Electrons at fillings 2/9, 2/5 and 4/7 of the n = 2 Landau level, with softened Coulomb repulsion

Spin-polarized electrons on the infinite plane are confined to the n = 2 Landau level, with ν particles per flux quantum. Lengths are in magnetic lengths ℓ, and energies in e²/ℓ. The Coulomb law is softened over a length 0.6. The pair potential is v(r) = 1/√(r² + 0.36), with transform v̂(k) = 2π exp(−0.6k)/k. The level's form factor is F = 1 − x + (1/8)x², with x = k². We bound ε, the least interaction energy per particle less the uniform mean field, in this projected model.

Bounds are rounded outwards: lower ones and their terms down, and upper ones (the trial states' energies) up. Gaps and percentages come from the printed numbers.

The guiding centres Rⱼ have a structure factor s = ⟨|Σⱼ exp(ik·Rⱼ)|²⟩/N ≥ 0, averaged over angles and without the mean density's peak. Write x = k² and [f] = ∫s f exp(−x/2) dx. A particle has on average aₘ = 2ν − 2(−1)ᵐ + [Lₘ] ≥ 0 partners of relative angular momentum m, with Laguerre's Lₘ(x). The statistics make aₘ = 0 for even m. Pairs of holes can't be negative in number either, so aₘ ≥ 8 − 4/ν for odd m. With U = (1 − x + (1/8)x²)² v̂/(4π), ε = ε₀ + [U]/2, where ε₀ = −½∫U exp(−x/2) dx = −0.24547, rounded down. Since s ≥ 0, any W ≤ U has [W] ≤ [U]. A certificate is a W whose moment the constraints bound from below. Interval arithmetic proves each inequality for all x > 0.

Those are the pair constraints. For three-fermion operators O, ⟨O†O + OO†⟩ ≥ 0 gives matrix conditions on the same unknowns. T2 is for a pair with odd m and a hole with angular momentum j about it, up to some m + j. Its diagonal is aₘ/4 + [ψ] ≥ 1, where ψ = 2(i!/(i + l)!) xˡ Lᵢ⁽ˡ⁾(x)² exp(−x/2), i = min(m, j) and l = |m − j|. T1 is for three particles, up to some total angular momentum, and starts with 3a₁ + a₃ ≥ 16 − 16/(3ν).

ν = 2/9.
W = 0.0289L₀ + 0.0118L₂ + 0.0129L₃ + 0.0177L₄ + 0.0095L₅ + 0.0035L₆ + 0.001L₇ = 0.0853 − 0.2086x + 0.3252x²/2 − 0.2837x³/6 + 0.1527x⁴/24 − 0.0515x⁵/120 + 0.0105x⁶/720 − 0.001x⁷/5040 ≤ U

x | 0.5 | 1.3 | 2 | 4.8 | 7 | 10.9 | 15
U | 0.1306 | 0.0017 | 0.0378 | 0.0519 | 0.0006 | 0.5121 | 2.522
W | 0.0161 | 0.0017 | 0.0292 | 0.0518 | −0.0100 | 0.5067 | 2.376

So [W] = 0.077 − 0.1706ν + 0.0129a₃ + 0.0095a₅ + 0.001a₇, and ε ≥ −0.24547 + 0.01954 = −0.22593.

ν = 2/5. Use T2 for m = 1 and j = 1, with ψ = 2(1 − x)² exp(−x/2). The optimum with pair constraints alone violates it, with a₁/4 + [ψ] = 0.767.
W = 0.0062L₀ + 0.0069L₁ + 0.0022L₂ + 0.007L₄ + 0.0027L₅ + 0.0276ψ = 0.025 − 0.0528x + 0.0712x²/2 − 0.055x³/6 + 0.0205x⁴/24 − 0.0027x⁵/120 + 0.0276ψ ≤ U

x | 0.5 | 1.2 | 2 | 4 | 5.7 | 10 | 14.6
U | 0.1306 | 0.0001 | 0.0378 | 0.0753 | 0.0204 | 0.2905 | 2.249
W | 0.0172 | −9×10⁻⁶ | 0.0217 | 0.0596 | 0.0199 | 0.2121 | 2.206

So [W] = 0.0392 − 0.05ν + 0.0027a₅ + 0.0276(a₁/4 + [ψ] − 1), and ε ≥ −0.24547 + 0.00960 = −0.23587.

ν = 4/7. Use T2 for m = 1 and j = 1, with ψ = 2(1 − x)² exp(−x/2). The optimum with pair constraints alone violates it, with a₁/4 + [ψ] = 0.815.
W = 0.0062L₀ + 0.006825L₁ + 0.0022L₂ + 0.007L₄ + 0.0026L₅ + 0.0273ψ = 0.024825 − 0.052225x + 0.0702x²/2 − 0.054x³/6 + 0.02x⁴/24 − 0.0026x⁵/120 + 0.0273ψ ≤ U

x | 0.5 | 1.2 | 2 | 4 | 5.7 | 10 | 14.8
U | 0.1306 | 0.0001 | 0.0378 | 0.0753 | 0.0204 | 0.2905 | 2.383
W | 0.0170 | 0.00002 | 0.0215 | 0.0592 | 0.0199 | 0.2090 | 2.367

So [W] ≥ 0.01347 + 0.0026(a₅ − 1) + 0.0273(a₁/4 + [ψ] − 1), and ε ≥ −0.24547 + 0.00673 = −0.23874.

Upper bounds come from Hartree–Fock states. Uniform occupation gives νε₀, and each density wave adds its direct energy less its exchange.

State | ν = 2/9 | ν = 2/5 | ν = 4/7
uniform occupation | −0.0545 | −0.0981 | −0.1402
stripes | −0.1907 (period 6.2) | −0.2119 (period 6.2) | −0.2219 (period 6.2)
triangular Wigner crystal | −0.2034 | −0.2024 | −0.2144 (of holes)
triangular crystal of 2-particle bubbles | −0.2031 | −0.2139 | −0.2216 (of holes)
triangular crystal of 3-particle bubbles | −0.1696 | −0.2161 | −0.2245 (of holes)
triangular crystal of 4-particle bubbles | – | −0.2068 | −0.2197 (of holes)

Optimized lower bounds follow, first from the pair constraints up to a given m, and last with one group of them left out.

Constraints | ν = 2/9 | ν = 2/5 | ν = 4/7 | Time
s ≥ 0 alone | −0.2455 | −0.2455 | −0.2455 | –
m ≤ 1 | −0.2455 | −0.2455 | −0.2455 | 0.1 s
m ≤ 3 | −0.2455 | −0.2455 | −0.2455 | 0.1 s
m ≤ 5 | −0.2302 | −0.2382 | −0.2405 | 0.1 s
m ≤ 7 | −0.2257 | −0.2381 | −0.2405 | 0.06 s
m ≤ 11 | −0.2254 | −0.2378 | −0.2404 | 0.2 s
m ≤ 15 | −0.2253 | −0.2378 | −0.2404 | 0.2 s
m ≤ 19 | −0.2253 | −0.2378 | −0.2404 | 0.2 s
pairs and T1 to 15 | −0.2253 | −0.2348 | −0.2371 | 0.4 s
pairs and T2 to 4 | −0.2253 | −0.2345 | −0.2380 | 0.2 s
pairs and T2 to 10 | −0.2245 | −0.2323 | −0.2361 | 0.9 s
pairs and T1 to 15 and T2 to 16 | −0.2238 | −0.2308 | −0.2350 | 1.5 s
m ≤ 19 without the statistics' zeros | −0.2253 | −0.2379 | −0.2404 | –
m ≤ 19 without aₘ ≥ 0 | −0.2369 | −0.2389 | −0.2404 | –
m ≤ 19 without hole pairs | – | – | −0.2408 | –

With gaps relative to the best trial state's gain over uniform occupation:
At ν = 2/9, −0.2238 ≤ ε ≤ −0.2034 (14%); T1 and T2 close 6.8% of the gap that pairs leave.
At ν = 2/5, −0.2308 ≤ ε ≤ −0.2161 (12%); T1 and T2 close 32% of the gap that pairs leave.
At ν = 4/7, −0.2350 ≤ ε ≤ −0.2245 (12%); T1 and T2 close 34% of the gap that pairs leave.

The first amplitudes at the relaxations' optima are uncertified, and 0 means under 0.0005.

m | 1 | 3 | 5 | 7
pseudopotential Vₘ | 0.341 | 0.293 | 0.244 | 0.201
ν = 2/9: aₘ with pair constraints | 0.30 | 0 | 0 | 0
with T1 and T2 | 0.38 | 0 | 0 | 0.75
in the best trial state | 0.03 | 0.31 | 1.03 | 1.64
ν = 2/5: aₘ with pair constraints | 1.75 | 0 | 0 | 4.04
with T1 and T2 | 1.47 | 0.54 | 0.69 | 2.39
in the best trial state | 1.54 | 0.87 | 1.00 | 1.50
ν = 4/7: aₘ with pair constraints | 2.43 | 1.10 | 1.00 | 4.74
with T1 and T2 | 2.20 | 1.53 | 1.64 | 2.85
in the best trial state | 2.18 | 1.78 | 1.92 | 2.28